Infinite repulsion and resonating singlets on a graph of seven sites and 13 bonds

N electrons, at most one to a site, have the one-particle Hamiltonian T for each spin. Enclose the lowest eigenvalue E₀ for
  (a) T = (−2c₁†c₂ − 2c₁†c₃ − c₁†c₄ − 4c₂†c₃ − 2c₂†c₄ − c₂†c₆ − 2c₃†c₄ − 4c₃†c₅ − 4c₃†c₆ − 2c₃†c₇ − 4c₅†c₆ − 2c₅†c₇ − 2c₆†c₇ + h.c.) − 8c₂†c₂ − 14c₃†c₃ − 6c₅†c₅ − 8c₆†c₆; N = 6
  (b) T = (−4c₁†c₂ − 4c₁†c₃ − 2c₁†c₄ − 4c₂†c₃ − 2c₂†c₄ − c₂†c₆ − 2c₃†c₄ − 4c₃†c₅ − 2c₃†c₆ − 2c₃†c₇ − 2c₅†c₆ − 2c₅†c₇ − c₆†c₇ + h.c.) − 6c₁†c₁ − 8c₂†c₂ − 14c₃†c₃ − 6c₅†c₅ − 2c₆†c₆; N = 6
  (c) T = (−2c₁†c₂ − 4c₁†c₃ − 4c₁†c₄ − 2c₂†c₃ − 2c₂†c₄ − c₂†c₆ − 4c₃†c₄ − 4c₃†c₅ − 4c₃†c₆ − 2c₃†c₇ − 4c₅†c₆ − 2c₅†c₇ − 2c₆†c₇ + h.c.) − 5c₁†c₁ − 2c₂†c₂ − 14c₃†c₃ − 6c₄†c₄ − 6c₅†c₅ − 8c₆†c₆; N = 6
  (d) T = (−2c₁†c₂ − 2c₁†c₃ − 2c₁†c₄ − c₂†c₃ − c₂†c₄ − 2c₂†c₆ − c₃†c₄ − 2c₃†c₅ − c₃†c₆ − c₃†c₇ − 2c₅†c₆ − 2c₅†c₇ − c₆†c₇ + h.c.) − 6c₁†c₁ − 8c₂†c₂ − 2c₃†c₃ + c₄†c₄ − 6c₅†c₅ − 2c₆†c₆; N = 6

Bounds are rounded outwards (lower ones down, upper ones up). Percentages come from the rounded numbers as printed.

(a) Let P remove double occupancy, so that the Hamiltonian is H = PTP, summed over spins. For b = Σ vᵢcᵢ, the positive operator bPb†, summed over spins, acts as 2Σ vᵢ²(1 − nᵢ) minus the cross terms of b†b (Brandt and Giesekus). With b = c₁ + 2c₂ + 2c₃ + c₄, 2c₃ + 2c₅ + 2c₆ + c₇, c₂ + c₆, the vᵢ² add to (1, 5, 8, 1, 4, 5, 1), and
  H = Σ bPb† − 50 + 2n₁ + 2n₂ + 2n₃ + 2n₄ + 2n₅ + 2n₆ + 2n₇.
Filling the six sites with the smallest coefficients gives E₀ ≥ −50 + 12 = −38.

Apply every b† of both spins to the vacuum, and then P. Each Pb† annihilates the result, since Pb†P = Pb† and b†² = 0. Up to a common factor, each b†↑b†↓ places one singlet (i,j) = (c†ᵢ↑c†ⱼ↓ + c†ⱼ↑c†ᵢ↓)/√2 with amplitude vᵢvⱼ. Two coverings of the same sites form loops together, and overlap by (−½)^(N/2 − loops). Each row collects the coverings with the same empty sites:
empty sites | state | squared norm
1 | 4(2,6)(3,4)(5,7) | 16
3 | 2(1,4)(2,6)(5,7) | 4
4 | 4(1,3)(2,6)(5,7) | 16
5 | 2(1,4)(2,6)(3,7) | 4
7 | 4(1,4)(2,6)(3,5) | 16
This state is not zero, the squares vanish on it, and it leaves only the costliest sites empty. The bounds meet, so E₀ = −38.

(b) With b = 2c₁ + 2c₂ + 2c₃ + c₄, 2c₃ + 2c₅ + c₆ + c₇, c₂ + c₆, the vᵢ² add to (4, 5, 8, 1, 4, 2, 1), and
  H = Σ bPb† − 50 + 2n₁ + 2n₂ + 2n₃ + 2n₄ + 2n₅ + 2n₆ + 2n₇.
Filling the six sites with the smallest coefficients gives E₀ ≥ −50 + 12 = −38.

The projected product has the parts
empty sites | state | squared norm
1 | 4(2,6)(3,4)(5,7) | 16
3 | 4(1,4)(2,6)(5,7) | 16
4 | 8(1,3)(2,6)(5,7) | 64
5 | 4(1,4)(2,6)(3,7) | 16
7 | 8(1,4)(2,6)(3,5) | 64
This state is not zero, the squares vanish on it, and it leaves only the costliest sites empty. The bounds meet, so E₀ = −38.

(c) With b = 2c₁ + c₂ + 2c₃ + 2c₄, 2c₃ + 2c₅ + 2c₆ + c₇, c₂ + c₆, the vᵢ² add to (4, 2, 8, 4, 4, 5, 1), and
  H = Σ bPb† − 56 + 3n₁ + 2n₂ + 2n₃ + 2n₄ + 2n₅ + 2n₆ + 2n₇.
Filling the six sites with the smallest coefficients gives E₀ ≥ −56 + 12 = −44.

The projected product has the parts
empty sites | state | squared norm
1 | 8(2,6)(3,4)(5,7) | 64
3 | 8(1,4)(2,6)(5,7) | 64
4 | 8(1,3)(2,6)(5,7) | 64
5 | 8(1,4)(2,6)(3,7) | 64
7 | 16(1,4)(2,6)(3,5) | 256
The squares vanish on this state. Its energy is the rest of H with every nᵢ = 1, less the empty sites' coefficients averaged by these norms: ⟨H⟩ = −41 − (64·3 + 448·2)/512 = −345/8 = −43.125.

Hence −44 ≤ E₀ ≤ −43.125, a gap of 41% of the trial energy's depth below the best single configuration (at −41). Numerically (uncertified) E₀ ≈ −43.1680, so the lower bound has 95% of the slack.

(d) With b = 2c₁ + c₂ + c₃ + c₄, c₃ + 2c₅ + c₆ + c₇, 2c₂ + c₆, the vᵢ² add to (4, 5, 2, 1, 4, 2, 1), and
  H = Σ bPb† − 38 + 2n₁ + 2n₂ + 2n₃ + 3n₄ + 2n₅ + 2n₆ + 2n₇.
Filling the six sites with the smallest coefficients gives E₀ ≥ −38 + 12 = −26.

The projected product has the parts
empty sites | state | squared norm
1 | 4(2,6)(3,4)(5,7) | 16
3 | 8(1,4)(2,6)(5,7) | 64
4 | 8(1,3)(2,6)(5,7) | 64
5 | 4(1,4)(2,6)(3,7) | 16
7 | 8(1,4)(2,6)(3,5) | 64
So ⟨H⟩ = −23 − (160·2 + 64·3)/224 = −177/7 ≤ −25.2857.

Hence −26 ≤ E₀ ≤ −25.2857, a gap of 56% of the trial energy's depth below the best single configuration (at −24). Numerically E₀ ≈ −25.4256, so the lower bound has 80% of the slack.